Bound states of a tree with nine attractive vertices and four leads

The wires are AB, BC, DG, EF, EH, LN of length 1; AD, CE, GJ, HI, IK of length 2; JM, KL of length 3. Half-infinite leads start at E (two of them), F and I. A continuous ψ has the energy ∫ψ′² + Σαψ(vertex)², with α = −1 at B, C, D, E, G, H, J, L and M; α = 0 at I and N; α = 2 at A, F and K. Count the levels λ = −κ² below the continuum, and bound them.

Bounds on λ and κ are rounded outwards (lower ones down, upper ones up), and for the supersolution κ coth κℓ is rounded down and κ/sinh κℓ up. Percentages and factors come from the printed bounds, and are rounded up.

For given vertex values, named after the vertices, the least energy is approached with ψ linear on the wires and nearly constant on the leads:

7A²/2 + B² + C²/2 + D²/2 + 3E²/2 + 3F² + G²/2 + H²/2 + I² − J²/6 + 17K²/6 + L²/3 − 2M²/3 + N² − 2AB − AD − 2BC − CE − 2DG − 2EF − 2EH − GJ − HI − IK − 2JM/3 − 2KL/3 − 2LN
= 3(F − E/3)² − (2/3)(M + J/2)² + (N − L)² − (2/3)(L + K/2)² + 3(K − I/6)² + (11/12)(I − 6H/11)² + (5/22)(H − 22E/5)² − (97/30)(E + 15C/97)² + (56/97)(C − 97B/56)² − (41/56)(B + 56A/41)² + (399/82)(A − 41D/399)² + (179/399)(D − 399G/179)² − (619/358)(G + 179J/619)² + (179/1238)J².

With five negative squares, there are exactly five negative levels.

Cutting every wire at its midpoint lowers all levels, and forcing ψ = 0 at a vertex's neighbours raises the lowest. Either way, each attractive vertex is left at the centre of a star, whose κ solves one equation.

vertex | cut star | pinned star
B | κ[2 tanh(κ/2)] = 1, κ ≤ 1.044 | unbound: Σ1/ℓ = 2 ≥ 1
C, D, G, H | κ[tanh(κ/2) + tanh(κ)] = 1, κ ≤ 0.888 | unbound: Σ1/ℓ = 3/2 ≥ 1
E | κ[2 + 2 tanh(κ/2) + tanh(κ)] = 1, κ ≤ 0.369 | unbound: Σ1/ℓ = 5/2 ≥ 1
J | κ[tanh(κ) + tanh(3κ/2)] = 1, κ ≤ 0.714 | κ[coth(2κ) + coth(3κ)] = 1, κ ≥ 0.323
L | κ[tanh(κ/2) + tanh(3κ/2)] = 1, κ ≤ 0.816 | unbound: Σ1/ℓ = 4/3 ≥ 1
M | κ[tanh(3κ/2)] = 1, κ ≤ 1.082 | κ[coth(3κ)] = 1, κ ≥ 0.994

So −1.18 ≤ λ₁ ≤ −0.988.

For given vertex values, the least energy plus κ²∫ψ² is a quadratic form. Its matrix Q has the diagonal α + κ×(leads) + Σκ coth κℓ and the off-diagonals −κ/sinh κℓ. At κ = 1.01, (κ coth κℓ, κ/sinh κℓ) is (1.318, 0.849) for ℓ = 1; (1.046, 0.273) for ℓ = 2; (1.014, 0.098) for ℓ = 3. Rounded down and applied to (1, 2, 2, 2, 1, 1, 2, 1, 1, 3, 1, 1, 21, 1), Q gives

A: 4.364×1 − 0.849×2 − 0.273×2 = 2.12
B: 1.636×2 − 0.849×(1 + 2) = 0.725
C: 1.364×2 − 0.849×2 − 0.273×1 = 0.757
D: 1.364×2 − 0.273×1 − 0.849×2 = 0.757
E: 4.702×1 − 0.273×2 − 0.849×(1 + 1) = 2.458
F: 4.328×1 − 0.849×1 = 3.479
G: 1.364×2 − 0.849×2 − 0.273×3 = 0.211
H: 1.364×1 − 0.849×1 − 0.273×1 = 0.242
I: 3.102×1 − 0.273×(1 + 1) = 2.556
J: 1.060×3 − 0.273×2 − 0.098×21 = 0.576
K: 4.060×1 − 0.273×1 − 0.098×1 = 3.689
L: 1.332×1 − 0.098×1 − 0.849×1 = 0.385
M: 0.014×21 − 0.098×3 = 0
N: 1.318×1 − 0.849×1 = 0.469

Such a positive vector with no negative row (a supersolution) makes Q positive semidefinite, so λ₁ ≥ −1.0201. In general Q has one negative pivot for each level below −κ². Take the pivots from A to N.

At κ = 1.006 they are 4.36, 1.47, 0.868, 1.34, 4.60, 4.17, 0.820, 1.20, 3.03, 0.962, 4.03, 1.32, 0.00071, 0.772, and at 1.005 the negative one is M's −0.00033, so −1.0121 ≤ λ₁ ≤ −1.0100.
At κ = 0.76 they are 4.02, 1.17, 0.311, 0.974, 3.33, 3.70, 0.171, 0.755, 2.27, −0.104, 3.56, 0.955, 0.013, 0.318, and at 0.759 the negative ones are J's −0.12 and M's −0.019, so −0.5776 ≤ λ₂ ≤ −0.5760.
At κ = 0.649 they are 3.89, 1.05, 0.061, 0.734, 0.536, 2.16, −1.70, 0.397, 1.79, −0.098, 3.44, 0.802, 0.031, 0.047, and at 0.648 the negative ones are G's −3.1, J's −0.22 and M's −0.16, so −0.4213 ≤ λ₃ ≤ −0.4199.
At κ = 0.631 they are 3.87, 1.03, 0.020, 0.463, −9.96, 3.85, 0.050, −0.904, 2.28, 3.16, 3.33, 0.778, −0.352, 0.0022, and at 0.63 the negative ones are E's −13, H's −1.5, M's −0.35 and N's −0.00060, so −0.3982 ≤ λ₄ ≤ −0.3969.
At κ = 0.304 they are 3.59, 0.791, −0.635, 0.549, 2.55, 2.95, −1.20, 0.169, 0.116, 0.069, −1.42, 0.512, 0.097, −5.79, and at 0.303 the negative ones are C's −0.64, G's −1.2, K's −3.3, M's −0.29 and N's −0.26, so −0.09242 ≤ λ₅ ≤ −0.09180.

Against those upper bounds, κ² of the deepest cut stars overstates the binding energies by at most 16%, 90%, 88%, 99% and a factor of 8.6, and the supersolution, with κ set just above the numerical ground state's, overstates the first by at most 1.0%.